Order of two Bloch levels at Γ in a hexagonal lattice with plane group p6

A particle in the infinite continuum has H = −∇² + V, with

V = 0.2 C₁ + 0.1 C₂ + 0.1 C₃
C₁ = cos(2x − y) + cos(x − 2y) + cos(x + y)
C₂ = cos 2x + cos 2y + cos(2x − 2y)
C₃ = cos(3x − 2y) + cos(2x + y) + cos(x − 3y)

The coordinates are the phases bᵢ·r of the cell's reciprocal basis, so ∇² = ∂x² + ∂x∂y + ∂y², with energies in units of ħ²b₁²/2m. Reciprocal vectors G = (h, j) have integer entries, and |G|² = h² + hj + j².

At Bloch vector k = (0, 0), sector A is even under (x, y) → (y, −x + y). Sector B is odd under (y, −x + y). Bound their lowest levels, E_A and E_B, and Δ = E_B − E_A.

Bounds are rounded outwards (lower ones down, upper ones up). Percentages, and bounds on Δ for this V, come from the printed numbers.

Term by term V ≥ −(0.2×3 + 0.1×3 + 0.1×3) = −1.2, and subdividing the cell proves V ≥ v = −0.466.

Sector A has symmetrized waves of kinetic energy 0, 1, 3, …, of which twelve are needed.

function | kinetic energy t | mean square
f₁ = 1 | 0 | 1
f₂ = cos x + cos y + cos(x − y) | 1 | 3/2
f₃ = cos(2x − y) + cos(x − 2y) + cos(x + y) | 3 | 3/2
f₄ = cos 2x + cos 2y + cos(2x − 2y) | 4 | 3/2
f₅ = cos(3x − y) + cos(2x − 3y) + cos(x + 2y) | 7 | 3/2
f₆ = cos(3x − 2y) + cos(2x + y) + cos(x − 3y) | 7 | 3/2
f₇ = cos 3x + cos 3y + cos(3x − 3y) | 9 | 3/2
f₈ = cos(4x − 2y) + cos(2x − 4y) + cos(2x + 2y) | 12 | 3/2
f₉ = cos(4x − y) + cos(3x − 4y) + cos(x + 3y) | 13 | 3/2
f₁₀ = cos(4x − 3y) + cos(3x + y) + cos(x − 4y) | 13 | 3/2
f₁₁ = cos 4x + cos 4y + cos(4x − 4y) | 16 | 3/2
f₁₂ = cos(5x − 3y) + cos(3x + 2y) + cos(2x − 5y) | 19 | 3/2

C₁f₁ = f₃
C₂f₁ = f₄
C₃f₁ = f₆
Vf₁ = 0.2 f₃ + 0.1 f₄ + 0.1 f₆
C₁f₃ = (3/2) f₁ + f₃ + f₇ + (1/2) f₈
C₂f₃ = f₂ + (1/2) f₅ + (1/2) f₆ + (1/2) f₉ + (1/2) f₁₀
C₃f₃ = (1/2) f₂ + (1/2) f₄ + (1/2) f₅ + (1/2) f₉ + (1/2) f₁₁ + (1/2) f₁₂
Vf₃ = 0.3 f₁ + 0.15 f₂ + 0.2 f₃ + 0.05 f₄ + 0.1 f₅ + 0.05 f₆ + 0.2 f₇ + 0.1 f₈ + 0.1 f₉ + 0.05 f₁₀ + 0.05 f₁₁ + 0.05 f₁₂

So f₁ has energy θ = 0, and squared couplings (after normalization) w₃ = 0.2²×(3/2) = 0.06, w₄ = 0.1²×(3/2) = 0.015 and w₆ = 0.1²×(3/2) = 0.015. Orthogonal to f₁ and f₃, H ≥ t + v ≥ 1 − 0.466 = 0.534. So E = −0.025 is a lower bound if the Schur complement of H − E on f₁ and f₃ is nonnegative. Each other function lowers that by at most the product of its couplings over t + v − E, which leaves [[a, b], [b, c]], with
a = 0.025 − 0.015/3.559 − 0.015/6.559 ≥ 0.01849
c = 4.8375 − 0.03375/0.559 − 0.00375/3.559 − 0.01875/6.559 − 0.06/8.559 − 0.015/11.559 − 0.01875/12.559 − 0.00375/15.559 − 0.00375/18.559 ≥ 4.76296
|b| = |0.3 − 0.0075/3.559 − 0.0075/6.559| ≤ 0.29675
As a > 0 and ac ≥ b², E_A ≥ −0.025. From above, f₁ + u f₃ has energy (0.6 u + 4.8 u²)/(1 + 1.5 u²), and u = −0.062 gives E_A ≤ −0.0186.

Sector B starts at t = 1, 3, 4, …, of which twelve are needed.

function | t | mean square
g₁ = sin x − sin y − sin(x − y) | 1 | 3/2
g₂ = sin(2x − y) − sin(x − 2y) − sin(x + y) | 3 | 3/2
g₃ = sin 2x − sin 2y − sin(2x − 2y) | 4 | 3/2
g₄ = sin(3x − y) − sin(2x − 3y) − sin(x + 2y) | 7 | 3/2
g₅ = sin(3x − 2y) − sin(2x + y) − sin(x − 3y) | 7 | 3/2
g₆ = sin 3x − sin 3y − sin(3x − 3y) | 9 | 3/2
g₇ = sin(4x − 2y) − sin(2x − 4y) − sin(2x + 2y) | 12 | 3/2
g₈ = sin(4x − y) − sin(3x − 4y) − sin(x + 3y) | 13 | 3/2
g₉ = sin(4x − 3y) − sin(3x + y) − sin(x − 4y) | 13 | 3/2
g₁₀ = sin 4x − sin 4y − sin(4x − 4y) | 16 | 3/2
g₁₁ = sin(5x − 2y) − sin(3x − 5y) − sin(2x + 3y) | 19 | 3/2
g₁₂ = sin(5x − 4y) − sin(4x + y) − sin(x − 5y) | 21 | 3/2

C₁g₁ = g₁ − g₃ + (1/2) g₄ − (1/2) g₅
C₂g₁ = −(1/2) g₁ − (1/2) g₄ + (1/2) g₅ + (1/2) g₆
C₃g₁ = (1/2) g₂ + (1/2) g₃ − (1/2) g₄ − (1/2) g₆ + (1/2) g₇ − (1/2) g₉
Vg₁ = 0.15 g₁ + 0.05 g₂ − 0.15 g₃ − 0.05 g₅ + 0.05 g₇ − 0.05 g₉
C₁g₃ = −g₁ − (1/2) g₄ + (1/2) g₅ + (1/2) g₈ − (1/2) g₉
C₂g₃ = −g₃ + (1/2) g₁₀
C₃g₃ = (1/2) g₁ + (1/2) g₂ − (1/2) g₆ − (1/2) g₈ + (1/2) g₁₁ − (1/2) g₁₂
Vg₃ = −0.15 g₁ + 0.05 g₂ − 0.1 g₃ − 0.1 g₄ + 0.1 g₅ − 0.05 g₆ + 0.05 g₈ − 0.1 g₉ + 0.05 g₁₀ + 0.05 g₁₁ − 0.05 g₁₂

Here θ = 1 + 0.15 = 1.15, and w₂ = 0.05² = 0.0025, w₃ = 0.15² = 0.0225, w₅ = 0.05² = 0.0025, w₇ = 0.05² = 0.0025 and w₉ = 0.05² = 0.0025. Keeping g₁ and g₃, with E = 1.1389 below 3 − 0.466:
a = 0.0111 − 0.0025/1.3951 − 0.0025/5.3951 − 0.0025/10.3951 − 0.0025/11.3951 ≥ 0.00838
c = 2.7611 − 0.0025/1.3951 − 0.02/5.3951 − 0.0025/7.3951 − 0.0125/11.3951 − 0.0025/14.3951 − 0.0025/17.3951 − 0.0025/19.3951 ≥ 2.75371
|b| = |−0.15 − 0.0025/1.3951 + 0.005/5.3951 − 0.005/11.3951| ≤ 0.15131
As a > 0 and ac ≥ b², E_B ≥ 1.1389. From above, g₁ + u g₃ has energy (1.15 − 0.3 u + 3.9 u²)/(1 + u²), and u = 0.054 gives E_B ≤ 1.1419.

So far 1.1575 ≤ Δ ≤ 1.1669, which already puts A lower. Now let P project on a sector's n functions of least kinetic energy, listed above or not. Ritz's upper bound ignores the rest. Schur's lower bound keeps the couplings to them, but lowers V to −0.466 among them. Aronszajn's lowers W = V + 0.466 ≥ 0 to WP(PWP)⁻¹PW, and also bounds the second level, which Temple's inequality needs.

sector | n | Ritz (upper) | Schur | Aronszajn | Temple | (upper − best lower)/splitting | time
A | 1 | 0.000 | −0.030 | −0.029 | −0.169 | 2.5% | 4 ms
A | 3 | −0.0187 | −0.0252 | −0.0249 | −0.0427 | 0.53% | 4 ms
A | 7 | −0.024294 | −0.024326 | −0.024326 | −0.024629 | 0.0027% | 17 ms
A | 16 | −0.02432427 | −0.02432431 | −0.02432431 | −0.02432489 | 3.4×10⁻⁶% | 4 ms
B | 1 | 1.150 | 1.137 | 1.138 | 1.126 | 1.0% | 3 ms
B | 3 | 1.14018 | 1.13933 | 1.13933 | 1.13575 | 0.073% | 3 ms
B | 7 | 1.13965 | 1.13936 | 1.13936 | 1.13769 | 0.025% | 3 ms
B | 16 | 1.13937706 | 1.13937702 | 1.13937702 | 1.13937657 | 3.4×10⁻⁶% | 4 ms

Hence 1.16370129 ≤ Δ ≤ 1.16370137, and A is lower. Among all the levels at this k (uncertified), E_A is band 1 and E_B is band 6.

First-order perturbation theory gives Δ = 1.15. Second order gives 0 − 0.06/3 − 0.015/4 − 0.015/7 ≈ −0.02589 for A, which is provably too low, by about 0.13% of |Δ|. For B it gives 1.15 − 0.0025/2 − 0.0225/3 − 0.0025/6 − 0.0025/11 − 0.0025/12 ≈ 1.14040, which is provably too high, by about 0.088% of |Δ|.

With λV in place of V, the two unrounded second-order sums predict Δ ≈ 1 + 0.15 λ + 0.01629 λ².

λ | predicted | certified Δ
−1 | 0.866 | [0.869, 0.870]
0.25 | 1.04 | [1.03, 1.04]
0.5 | 1.08 | [1.07, 1.08]
1 | 1.17 | [1.16, 1.17]
2 | 1.37 | [1.34, 1.35]
4 | 1.86 | [1.68, 1.69]